Proving the ground-state spin of an eight-site piece of the triangular lattice as a hopping varies

The sites, with one orbital each, lie on a triangular grid:

   1       2
 3   4       5   6
       7   8

The eight nearest-neighbour bonds are 3–4, 5–6, 7–8, 1–3, 1–4, 2–5, 4–7 and 5–8. The Hamiltonian is H = −t Σ hᵢⱼ + U Σ nᵢ↑nᵢ↓, where hᵢⱼ = Σσ (c†ᵢσ cⱼσ + h.c.) hops along a bond. Here t = 1 and U = 4, so energies are in units of t.

Let H(λ) be this Hamiltonian with the hopping on 1–3 multiplied by λ. E(S) is the finite model's lowest energy with eight electrons and total spin S. Which spin is lowest at each point of 0.6 ≤ λ ≤ 1.2?

Lower bounds are rounded down, intervals where the spin is proved are rounded inwards, and those that contain a crossing outwards. Percentages come from the printed intervals.

Values on a grid prove nothing in between, but each E is a minimum of functions linear in λ, and so is concave. It therefore lies above the chord through any two lower bounds, between their points, and below the straight line ⟨H(λ)⟩ of any one trial state, whose slope is that state's hopping energy on the scaled bonds per unit λ. The lower bounds below come from verified Cholesky factorizations (the numbers of multiplets are 1764 for S = 0 and 2352 for S = 1; 20 s in all), and the lines from the lowest state at each point, rounded upwards.

λ | E(0) ≥ | line above E(0) | E(1) ≥ | line above E(1) | other spins ≥
0.6 | −3.9078 | −3.8764 − 0.052λ | −3.8806 | −3.849 − 0.0525λ | −3.4004
0.8 | −3.9200 | −3.8636 − 0.0704λ | −3.8930 | −3.8361 − 0.0709λ | −3.4109
0.84 | −3.9229 | −3.8605 − 0.0741λ | −3.9155 | −2.8508 − 1.2674λ | −3.4134
0.9 | −3.9276 | −3.8555 − 0.0799λ | −3.9930 | −2.8106 − 1.3136λ | −3.4174
1.2 | −4.2158 | −2.4264 − 1.491λ | −4.4156 | −2.627 − 1.4904λ | −3.4420

The lines above E(1) from λ = 0.9 and 1.2 meet at λ ≈ 1.03846, at a height of −4.1747. The nearest rival chord, under E(0), is at −4.0606 there and clears both ends too, so S = 1 on that whole interval. Between λ = 0.84 and 0.9, the chord under E(1) minus the line −3.8605 − 0.0741λ above E(0) goes from 0.007244 to −0.06581, which gives S = 0 from 0.84 up to 0.8459. Between λ = 0.9 and 0.84, the chord under E(0) minus the line −2.8106 − 1.3136λ above E(1) goes from 0.06524 to −0.008876, which gives S = 1 from 0.9 down to 0.848. The points were chosen one at a time, each near the middle of a long stretch that was still open. Using every interval's chords and the lines from its two ends, they decide this much:

point added | proved | share of the range left open
0.6 and 1.2 | S = 0 on (0.6, 0.632); S = 1 on (0.996, 1.2) | 61%
0.8 | S = 0 on (0.6, 0.821); S = 1 on (0.935, 1.2) | 19%
0.9 | S = 0 on (0.6, 0.828); S = 1 on (0.848, 1.2) | 3.3%
0.84 | S = 0 on (0.6, 0.8459); S = 1 on (0.8463, 1.2) | 0.067%

The singlet and the triplet cross somewhere in 0.8459 ≤ λ ≤ 0.8463. At λ = 0.84 their lines' slopes are −0.0741 and −1.2674, so raising λ favours the triplet.